Exactly solvable pieces for the spin-1 Heisenberg model on the checkerboard lattice, J = (1, 1/3)

Spins 1 sit on the infinite checkerboard lattice (a square lattice with both diagonals in every other square). Its 2D cell has two sites (A1, A2), and A2(1,0) is A2 shifted by (1,0) cells. Each cell's six bonds form two symmetry classes:
class 1, J₁ = 1: A1–A2, A1–A2(1,0), A1–A2(0,1), A1–A2(1,1) (making a connected net)
class 2, J₂ = 1/3: A1–A1(0,1), A2–A2(1,0) (making chains)
H = Σ J Sᵢ·Sⱼ counts each bond once, with ħ = 1. Bound the ground-state energy per site, e.

Decimal bounds are rounded outwards (lower ones down, upper ones up). Gaps and percentages come from the printed numbers.

Let cₖ be the mean of ⟨S·S⟩ over class k. The classes have 2 and 1 bonds per site, so e = 2c₁ + (1/3)c₂. An operator inequality on a small piece, averaged over its symmetry copies, constrains c₁ and c₂ in any state. Minimizing e under such constraints gives a lower bound. A piece's sites are numbered as listed, and a sum of spins shares its letter with its quantum number.

Single bonds allow −2 ≤ c₁, c₂ ≤ 1, so e ≥ −14/3, with the optimum c = (−2, −2).

Stars.
(a) On the four-arm star {A1, A2, A2(1,0), A2(0,1), A2(1,1)}, K = S₂+S₃+S₄+S₅ and T = S₁+K give S₁·K = (1/2)T(T+1) − (1/2)K(K+1) − 1, with minimum −5 at (K, T) = (4, 3) (next −4 at (3, 2), then −3 at (2, 1)). Its four bonds of class 1 give 4c₁ ≥ −5, which the last optimum's −8 violates.
(b) On the six-arm star {A1, A2, A1(0,1), A1(0,−1), A2(1,0), A2(0,1), A2(1,1)}, K = S₂+…+S₇ and T = S₁+K give S₁·K = (1/2)T(T+1) − (1/2)K(K+1) − 1, with minimum −7 at (K, T) = (6, 5) (next −6 at (5, 4), then −5 at (4, 3)). Its bonds 1–2, 1–5, 1–6, 1–7 (class 1) and 1–3, 1–4 (class 2) give 4c₁ + 2c₂ ≥ −7, which the last optimum's −12 violates.
By (a) and (b), e = (1/3)(4c₁) + (1/6)(4c₁ + 2c₂) ≥ −5/3 − 7/6 = −17/6, now at c = (−5/4, −1).

Simplices.
(c) On the tetrahedron {A1, A2, A1(0,−1), A2(1,0)}, T = S₁+S₂+S₃+S₄ gives S₁·S₂ + S₁·S₃ + S₁·S₄ + S₂·S₃ + S₂·S₄ + S₃·S₄ = (1/2)T(T+1) − 4, with minimum −4 at T = 0 (next −3 at 1, then −1 at 2). Its bonds 1–2, 1–4, 2–3, 3–4 (class 1) and 1–3, 2–4 (class 2) give 4c₁ + 2c₂ ≥ −4, which the last optimum's −7 violates.
By (a) and (c), e = (1/3)(4c₁) + (1/6)(4c₁ + 2c₂) ≥ −5/3 − 2/3 = −7/3, now at c = (−5/4, 1/2).

Complete multipartite pieces.
(d) On the square {A1, A2, A1(0,−1), A2(1,0)} (opposite corners first), K = S₁+S₂, L = S₃+S₄ and T = K+L give K·L = (1/2)T(T+1) − (1/2)L(L+1) − (1/2)K(K+1), with minimum −6 at (K, L, T) = (2, 2, 0) (next −5 at (2, 2, 1)). Its bonds 1–4, 2–3 (class 1) and 1–3, 2–4 (class 2) give 2c₁ + 2c₂ ≥ −6, which the last optimum's −3/2 satisfies.
They gain nothing, as c = (−5/4, 1/2) still satisfies both inequalities kept for these pieces. The other is 4c₁ ≥ −6, from equal weights on the square {A1, A1(1,0), A2(1,0), A2(1,1)} (opposite corners first).

Pieces with weighted inner bonds.
(e) On the bow tie {A1, A2, A2(1,0), A2(0,1), A2(1,1)}, K = S₂+S₃, L = S₄+S₅, M = K+L and T = S₁+M give 2S₁·M + S₄·S₅ + S₂·S₃ = T(T+1) − M(M+1) + (1/2)L(L+1) + (1/2)K(K+1) − 6, with minimum −8 at (K, L, M, T) = (1, 1, 2, 1), (1, 2, 3, 2) and (2, 2, 4, 3) (next −7 at (0, 1, 1, 0) and (0, 2, 2, 1)), up to swapping like groups of sites. Its bonds 1–2, 1–3, 1–4, 1–5 (class 1) and 2–3, 4–5 (class 2), counted with their weights, give 8c₁ + 2c₂ ≥ −8, which the last optimum's −9 violates.
By (a) and (e), e = (1/6)(4c₁) + (1/6)(8c₁ + 2c₂) ≥ −5/6 − 4/3 = −13/6, now at c = (−5/4, 1).

Trial states give upper bounds.
Put A2 down and A1 up in every cell. Then 4 of 4 and 0 of 2 bonds are antiparallel, so c = (−1, 1) and e ≤ −5/3 < −1.6666.
On each antiparallel bond, with i up and j down, now apply exp(−2iθ SˣᵢSʸⱼ), and write s = sin θ, u = cos θ. These gates commute, and a partner of spin S shortens a site's mean spin by u^(2S). Summing 2S over a site's partners gives m = 8. With g = uᵐ⁻¹, a gated bond's ⟨S·S⟩ is multiplied by gᵢgⱼ + s(gᵢ + gⱼ), and any other's by u^(2S) for each partner that its ends don't share:
  c₁ = −u¹⁴ − 2su⁷
  c₂ = u⁸
At s = 0.14, c ≈ (−1.13187, 0.92387) and e ≤ −1.9557.
Or isolate the square {A1, A1(1,0), A2(1,0), A2(1,1)}, repeated by (1,1) and (1,−1). Rotation-averaged ground states make all other bonds vanish. On {A1, A1(1,0), A2(1,0), A2(1,1)}, the levels are those of (d). So e ≤ (−6)/4 = −3/2 = −1.5.

Each row keeps the pieces above it, except in the last column. Gaps run from the exact fractions above to the −1.9557 of the gated state, relative to its magnitude.
pieces added | inequalities kept for these pieces (the strongest for each left side) | e ≥ | gap | e ≥ from these and single bonds
single bonds | 4 | −4.6667 | 139% | −4.6667
stars | 6 | −2.8334 | 45% | −2.8334
simplices | 1 | −2.3334 | 19% | −2.6667
complete multipartite pieces | 2 | −2.3334 | 19% | −3.5000
pieces with weighted inner bonds | 43 | −2.1667 | 11% | −2.1667
The last column also rests on:
  for simplices, e = (2/3)(−c₂) + (1/2)(4c₁ + 2c₂) ≥ −2/3 − 2 = −8/3
  for complete multipartite pieces, e = (1/6)(2c₁ + 2c₂) + (5/12)(4c₁) ≥ −1 − 5/2 = −7/2
  for pieces with weighted inner bonds, e = (1/6)(−c₂) + (1/4)(8c₁ + 2c₂) ≥ −1/6 − 2 = −13/6
Of the inequalities kept in all rows together, 46 aren't printed above, as no bound in the table needs them.

So −2.1667 ≤ e ≤ −1.9557. The gated state leaves slack 0.4725 in (a) and 0.7928 in (e). Multiplied by 1/6 and 1/6, that is 37% and 63% of the gap of 0.2110. With e ≤ −1.9557, single bonds and the lettered inequalities force −1.250 ≤ c₁ ≤ −0.966; c₂ ≥ −0.067.

Varying J₂ alone also uses:
  2c₂ ≥ −3, from equal weights on the two-arm star {A1, A1(0,1), A1(0,−1)}
  12c₁ + 6c₂ ≥ −10, from weights 2 (1–2, 1–3, 1–4, 1–5, 1–6, 1–7) and 1 (2–3, 2–4, 3–4, 5–6, 5–7, 6–7) on the 7-site piece {A1, A2, A1(0,−1), A2(1,0), A1(0,1), A2(0,1), A2(1,1)}
The bound is then a broken line:
J₂ | optimal c | e ≥
0 to 1/2 | (−5/4, 1) | −5/2 + J₂
1/2 to 1 | (−7/6, 2/3) | −7/3 + (2/3)J₂
1 to 2 | (−1/12, −3/2) | −1/6 − (3/2)J₂